H at the focus of a paraboloid, m = 2: a lower bound from the local energy, built term by term

An electron moves at distance r from a nucleus of charge 1 fixed at the origin. A hard wall confines it to r − z ≤ 10. E is the lowest level with angular momentum 2 about the z axis. In atomic units
  H = −∇²/2 + V, with V = −1/r.
A large variational calculation gives E ≈ −0.0200000 (computed), and the continuum for this symmetry starts at 0. The task is to prove a lower bound without a basis set.

The configurations are |z| ≤ r with r − z ≤ 10. The lowest state is unique and has no nodes beyond those that its symmetry forces, so it is χ times a function of r and z, where χ = (x + iy)². As ∇²χ = 0, ∇²(χf) = χΔf, where Δf = ∇²f + 2∇χ·∇f/χ. Then
  |∇r|² = 1, |∇z|² = 1, ∇r·∇z = z/r, Δr = 6/r, Δz = 0.

The local energy of φ = χ exp(−S) is
  W = Hφ/φ = V + ΔS/2 − |∇S|²/2.
For any state ψ of this form, integration by parts gives ⟨ψ|H − W|ψ⟩ = ∫|∇ψ − ψ∇φ/φ|²/2 ≥ 0, so E ≥ inf W (Barta's inequality). Here S must be finite inside the region. It may have cusps, but no kink across a surface, which would add a delta function to W. W is concave in the coefficients of S, so optimizing them is a convex problem with one constraint for each configuration, and only a few constraints are active. Adding a multiple of f to S changes W at the rate Δf/2 − ∇S·∇f. It can raise the best bound by at most its coefficient times the sum of these rates, weighted by the active constraints' Lagrange multipliers. Limits are for ε → 0⁺. Where W diverges, the constraint is that its leading coefficient is not negative, and the rates are those of that coefficient. The rates use the printed coefficients. Multipliers and optimized values are only computed. The multipliers add up to 1, apart from those where W diverges, and negligible ones are left out. “Proved” means that W ≥ the bound, with its denominators cleared, was verified rigorously for all configurations by Bernstein subdivision. Proved bounds are rounded down, and the gaps and their percentages come from the bounds and E as printed.

Start with S = αr + βz + γ ln(10 − r + z), for which
  W = (3α − 1)/r − 3γ/(r(10 − r + z)) − γ/(10 − r + z)² + γz/(r(10 − r + z)²) − (α − γ/(10 − r + z))²/2 − (β + γ/(10 − r + z))²/2 − z(α − γ/(10 − r + z))(β + γ/(10 − r + z))/r.
With γ = −1, β = −0.036 and α = 0.2397, E ≥ −0.02075 is proved, which leaves a gap of 0.00075 to the computed E.
At the optimum, the active constraints are:
  (1) r = 1/ε, z = 1/ε (far away, along +z): W → −α²/2 − αβ − β²/2, multiplier 0.76
  (2) r = 2.3, z = −2.3 (along −z): multiplier 0.24
  (3) r = 5, z = 2ε − 5 (at the wall, along −z): ε²W → −γ²/2 − γ/2, multiplier 0.033
Constraint (2) lies on r = ℓ, z = −ℓ for some ℓ, where
  W = (3α − 1)/ℓ − 3γ/(2ℓ(5 − ℓ)) − γ/(2(5 − ℓ)²) − (α − β − γ/(5 − ℓ))²/2.

Each new term comes from a scan of simple ones, with constants sized from the variational wave function. Every candidate in turn is added, with all the coefficients roughly optimized, and one is picked by how much of the gap it closes, with a penalty for a long Δf. The other candidates shown are sampled afterwards, favouring those that gain, but leaving out any that beat it or nearly tie. Pairs of the candidates shown are tried too, though some may be skipped. A pair is kept only if it looks clearly better than those tried that include the term picked and have no tiny coefficient. The search also tries dropping a term that it added earlier, or changing any constant in it. These tries are reported only when they are adopted.

Round 1. About 50 candidates are tried for a term δf, including these:
  f = z/(3 + r), Δf = 2z/(3 + r)³ − 8z/(r(3 + r)²).
  f = (r − z)²/(30 + r), Δf = 4(3600 + 165r + 75z + 2r² + 2rz)(r − z)/(r(30 + r)³).
  f = (r − z)⁴, Δf = 48(r − z)³/r.
  f = 1/(5 + r + z), Δf = −6/(r(5 + r + z)²) + 4/(5 + r + z)³ + 4z/(r(5 + r + z)³).
  f = z/(3 + r)², Δf = 6z/(3 + r)⁴ − 16z/(r(3 + r)³).
With all the coefficients optimized again:
  f | rates at (1), (2), (3) | weighted sum | best δ | bound
  z/(3 + r) | 0, 0.20, 0 | 0.048 | no gain (meaning under about 1% of what is left to gain)
  (r − z)²/(30 + r) | 0, 0.097, 0 | 0.023 | 0.023 | −0.02034
  (r − z)⁴ | 0, 510, 0 | 120 | 0.0000047 | −0.02031
  1/(5 + r + z) | 0, −0.052, 0 | −0.012 | no gain
  z/(3 + r)² | 0, 0.048, 0 | 0.012 | 0.17 | −0.02072
Keep (r − z)⁴, so that S = αr + βz + γ ln(10 − r + z) + δ(r − z)⁴.
With δ = 0.000005, γ = −0.99, β = −0.0385 and α = 0.2401, E ≥ −0.02033 is proved, which leaves a gap of 0.00033.
At the optimum, the active constraints are:
  (1) r = 1/ε, z = 1/ε (far away, along +z): W → −α²/2 − αβ − β²/2, multiplier 0.67
  (2) r = 2.1, z = −2.1 (along −z): multiplier 0.2
  (3) r = 16, z = 12 (at 41° to +z): multiplier 0.12
  (4) r = 4.5, z = −4.5 (along −z): multiplier 0.01

Round 2. About 45 candidates are tried for a term ηf, including these:
  f = ln(10 + r − z), Δf = 6/(r(10 + r − z)) − 2/(10 + r − z)² + 2z/(r(10 + r − z)²).
  f = (r − z)²/(30 + r).
  f = (r − z)²/(10 + r), Δf = 4(400 + 55r + 25z + 2r² + 2rz)(r − z)/(r(10 + r)³).
  f = ln(1 + r − z), Δf = 6/(r(1 + r − z)) − 2/(1 + r − z)² + 2z/(r(1 + r − z)²).
With all the coefficients optimized again:
  f | rates at (1), (2), (3), (4) | weighted sum | best η | bound
  ln(10 + r − z) | 0, 0.0029, 0.0012, −0.21 | −0.0014 | −0.17 | −0.02007
  (r − z)²/(30 + r) | 0, 0.14, 0.017, −1.8 | 0.012 | 0.020 | −0.02018
  (r − z)²/(10 + r) | 0, 0.26, 0.029, −4.1 | 0.014 | 0.0028 | −0.02030
  ln(1 + r − z) | 0, −0.039, −0.0031, −0.41 | −0.012 | −0.0066 | −0.02023
Keep ln(10 + r − z), so that S = αr + βz + γ ln(10 − r + z) + δ(r − z)⁴ + η ln(10 + r − z).
With η = −0.17, δ = 0.0000028, γ = −0.9967, β = −0.0503 and α = 0.25067, E ≥ −0.020075 is proved, which leaves a gap of 0.000075.
At the optimum, the active constraints are:
  (1) r = 1/ε, z = 1/ε (far away, along +z): W → −α²/2 − αβ − β²/2, multiplier 0.79
  (2) r = 2.3, z = −2.3 (along −z): multiplier 0.2
  (3) r = 4.4, z = −4.4 (along −z): multiplier 0.01
  (4) r = ε, z = ε (at the origin, along +z): εW → 3α − 0.3γ + 0.3η − 1, multiplier 0.013

Round 3. About 45 candidates are tried for a term ζf, including these:
  f = ln(1 + r − z).
  f = 1/(1 + r − z), Δf = −6/(r(1 + r − z)²) + 4/(1 + r − z)³ − 4z/(r(1 + r − z)³).
  f = ln(5 + r + z), Δf = 6/(r(5 + r + z)) − 2/(5 + r + z)² − 2z/(r(5 + r + z)²).
  f = ln(3 + r), Δf = 6/(r(3 + r)) − 1/(3 + r)².
With all the coefficients optimized again:
  f | rates at (1), (2), (3), (4) | weighted sum | best ζ | bound
  ln(1 + r − z) | 0, −0.063, −0.35, 3 | 0.023 | 0.0087 | −0.020015
  1/(1 + r − z) | 0, 0.023, 0.038, −3 | −0.034 | −0.0089 | −0.020020
  ln(5 + r + z) | 0, 0.26, 0.14, 0.6 | 0.061 | no gain
  ln(3 + r) | 0, 0.11, −0.18, 1 | 0.033 | no gain
Keep ln(1 + r − z), so that S = αr + βz + γ ln(10 − r + z) + δ(r − z)⁴ + η ln(10 + r − z) + ζ ln(1 + r − z).
With ζ = 0.009, η = −0.29, δ = 0.0000019, γ = −0.99903, β = −0.05703 and α = 0.257105, E ≥ −0.0200151 is proved, which leaves a gap of 0.000015.

In all, S = 0.257105r − 0.05703z − 0.99903 ln(10 − r + z) + 0.0000019(r − z)⁴ − 0.29 ln(10 + r − z) + 0.009 ln(1 + r − z)
gives E ≥ −0.0200151. The gap is 2.0% of the first one, and 0.076% of the binding energy. Optimized, all the terms give −0.0200146, and leaving out one that was added earlier would give:
  without (r − z)⁴: −0.020126
  without ln(10 + r − z): −0.02023